Critical couplings of the tail 1/r⁶ + 1/r⁸ + 1/r¹⁰ outside a hard core, from Birman–Schwinger traces

In the continuum in three dimensions, H = −∇² − g v(r) (ħ = 1, mass ½), with v(r) = 1/r⁶ + 1/r⁸ + 1/r¹⁰ outside a hard core at r = 1, where the wavefunction vanishes. Bound states with ℓ = 0 appear at couplings g₁ < g₂ < …. Bound the first two from the sums Tₙ = Σⱼ gⱼ⁻ⁿ, then repeat for ℓ = 1 and for ℓ = 2.

Bounds are rounded outwards (lower ones down, upper ones up). Percentages come from the printed numbers.

At zero energy the decaying radial function is f/r, with f″ = −g v f and f(∞) = 1. It fits the core when the Jost function D(g) = f(1) vanishes. In f = Σ(−g)ⁿfₙ, with f₀ = 1, the step from v fₙ to fₙ₊₁ turns r^(−p) into r^(2−p)/((p − 2)(p − 1)). With D = Σ(−g)ⁿdₙ:

v f₀ = 1/r⁶ + 1/r⁸ + 1/r¹⁰
f₁ = 1/(20r⁴) + 1/(42r⁶) + 1/(72r⁸)
d₁ = 1/20 + 1/42 + 1/72 = 221/2520 ≈ 0.08769841
v f₁ = 1/(20r¹⁰) + 31/(420r¹²) + 221/(2520r¹⁴) + 19/(504r¹⁶) + 1/(72r¹⁸)
f₂ = 1/(1440r⁸) + 31/(46200r¹⁰) + 17/(30240r¹²) + 19/(105840r¹⁴) + 1/(19584r¹⁶)
d₂ = 1/1440 + 31/46200 + 17/30240 + 19/105840 + 1/19584 = 1708601/791683200 ≈ 0.002158188
d₃ ≈ 0.00002459940, d₄ ≈ 1.610828×10⁻⁷, d₅ ≈ 6.837674×10⁻¹⁰, d₆ ≈ 2.032945×10⁻¹²

Decimals are shown rounded, and later steps use unrounded values. D is the determinant Π(1 − g/gⱼ) of a positive kernel, so T₁ = d₁, T₂ = d₁T₁ − 2d₂, and so on by Newton's identities:

T₂ = 48841/6350400 − 1708601/395841600 = 500933/148440600 ≈ 0.003374636
T₃ ≈ 0.0002959502 − 0.0001892696 + 0.00007379819 ≈ 0.0001804788
T₄ ≈ 0.00001582770 − 7.283098×10⁻⁶ + 2.157328×10⁻⁶ − 6.443311×10⁻⁷ ≈ 0.00001005760
T₅ ≈ 5.648346×10⁻⁷, T₆ ≈ 3.177275×10⁻⁸

Positivity means Tₙ^(−1/n) < g₁ < Tₙ₋₁/Tₙ. By Bonferroni's inequalities, the first zero of D cut off at order n is a lower bound for odd n and an upper one for even n. A validated node count gives 17.7691680 < g₁ < 17.7691681, and brackets give each printed bound's relative error, from the middle of that interval.

n | Tₙ^(−1/n) | Tₙ₋₁/Tₙ | zero at order n
1 | 11.4 (36%) | none | 11.4 (36%)
2 | 17.21 (3.1%) | 26.0 (46%) | none
3 | 17.695 (0.42%) | 18.70 (5.2%) | 17.33 (2.5%)
4 | 17.757 (0.068%) | 17.95 (1.0%) | 17.807 (0.21%)
5 | 17.7670 (0.012%) | 17.807 (0.21%) | 17.7671 (0.012%)
6 | 17.76877 (0.0022%) | 17.7774 (0.046%) | 17.769247 (0.00044%)

Four traces also define a 2×2 Ritz problem, (T₁ − gT₂)(T₃ − gT₄) = (T₂ − gT₃)², or g² − 199.5283g + 3244.908 = 0. Its roots G₁ ≈ 17.862 and G₂ ≈ 181.67 give g₁ ≤ 17.862, 1.9 times closer than T₃/T₄, and g₂ ≤ 182. Taking G₂⁻⁴ ≈ 9.18×10⁻¹⁰ out of T₄ raises that trace's bound from 17.75727 to g₁ ≥ 17.75768, which removes 3.4% of its error. Taking G₁⁻² ≈ 0.0031343 out of T₂ gives g₂ ≥ 64.5, which is 18% below the node count's g₂ ≈ 78.813.

For ℓ = 1, the divisor is (p − 2)(p + 1):
v f₀ = 1/r⁶ + 1/r⁸ + 1/r¹⁰
f₁ = 1/(28r⁴) + 1/(54r⁶) + 1/(88r⁸)
d₁ = 1/28 + 1/54 + 1/88 = 1091/16632 ≈ 0.06559644
v f₁ = 1/(28r¹⁰) + 41/(756r¹²) + 1091/(16632r¹⁴) + 71/(2376r¹⁶) + 1/(88r¹⁸)
f₂ = 1/(2464r⁸) + 41/(98280r¹⁰) + 1091/(2993760r¹²) + 71/(565488r¹⁴) + 1/(26752r¹⁶)
d₂ = 1/2464 + 41/98280 + 1091/2993760 + 71/565488 + 1/26752 ≈ 0.001350380
d₃ ≈ 0.00001351907, d₄ ≈ 7.992746×10⁻⁸
T₂ = 1190281/276623424 − 67901413/25141596480 ≈ 0.001602133
T₃ ≈ 0.00010509424 − 0.00008858011 + 0.00004055721 ≈ 0.00005707134
T₄ ≈ 3.7436765×10⁻⁶ − 2.1634885×10⁻⁶ + 8.868030×10⁻⁷ − 3.197099×10⁻⁷ ≈ 2.147281×10⁻⁶
Then g² − 269.9072g + 6427.583 = 0, so 26.124 ≤ g₁ ≤ 26.40 and, from T₂, 77.4 ≤ g₂ ≤ 244.

For ℓ = 2, the divisor is (p − 2)(p + 3):
v f₀ = 1/r⁶ + 1/r⁸ + 1/r¹⁰
f₁ = 1/(36r⁴) + 1/(66r⁶) + 1/(104r⁸)
d₁ = 1/36 + 1/66 + 1/104 = 541/10296 ≈ 0.05254468
v f₁ = 1/(36r¹⁰) + 17/(396r¹²) + 541/(10296r¹⁴) + 85/(3432r¹⁶) + 1/(104r¹⁸)
f₂ = 1/(3744r⁸) + 17/(59400r¹⁰) + 541/(2100384r¹²) + 85/(912912r¹⁴) + 1/(34944r¹⁶)
d₂ = 1/3744 + 17/59400 + 541/2100384 + 85/912912 + 1/34944 ≈ 0.0009325871
d₃ ≈ 8.345582×10⁻⁶, d₄ ≈ 4.507088×10⁻⁸
T₂ = 292681/106007616 − 3721703/1995364800 ≈ 0.0008957689
T₃ ≈ 0.00004706789 − 0.00004900249 + 0.00002503675 ≈ 0.00002310215
T₄ ≈ 1.21389485×10⁻⁶ − 8.3538254×10⁻⁷ + 4.3851594×10⁻⁷ − 1.8028353×10⁻⁷ ≈ 6.367447×10⁻⁷
Then g² − 348.0891g + 11222.45 = 0, so 35.401 ≤ g₁ ≤ 35.96 and, from T₂, 90 ≤ g₂ ≤ 313.

In these two cases node counts give g₁ ≈ 26.158 and 35.479, and g₂ ≈ 97.679 and 117.24, so g₂/g₁ goes from 4.44 to 3.73 and 3.30. Bargmann's 1/T₁ now falls short of g₁ by 42% and 46%, and T₂^(−1/2) by 4.5% and 5.8%. Since 35.96 < 64.5, the first ℓ = 2 level binds before the second ℓ = 0 level.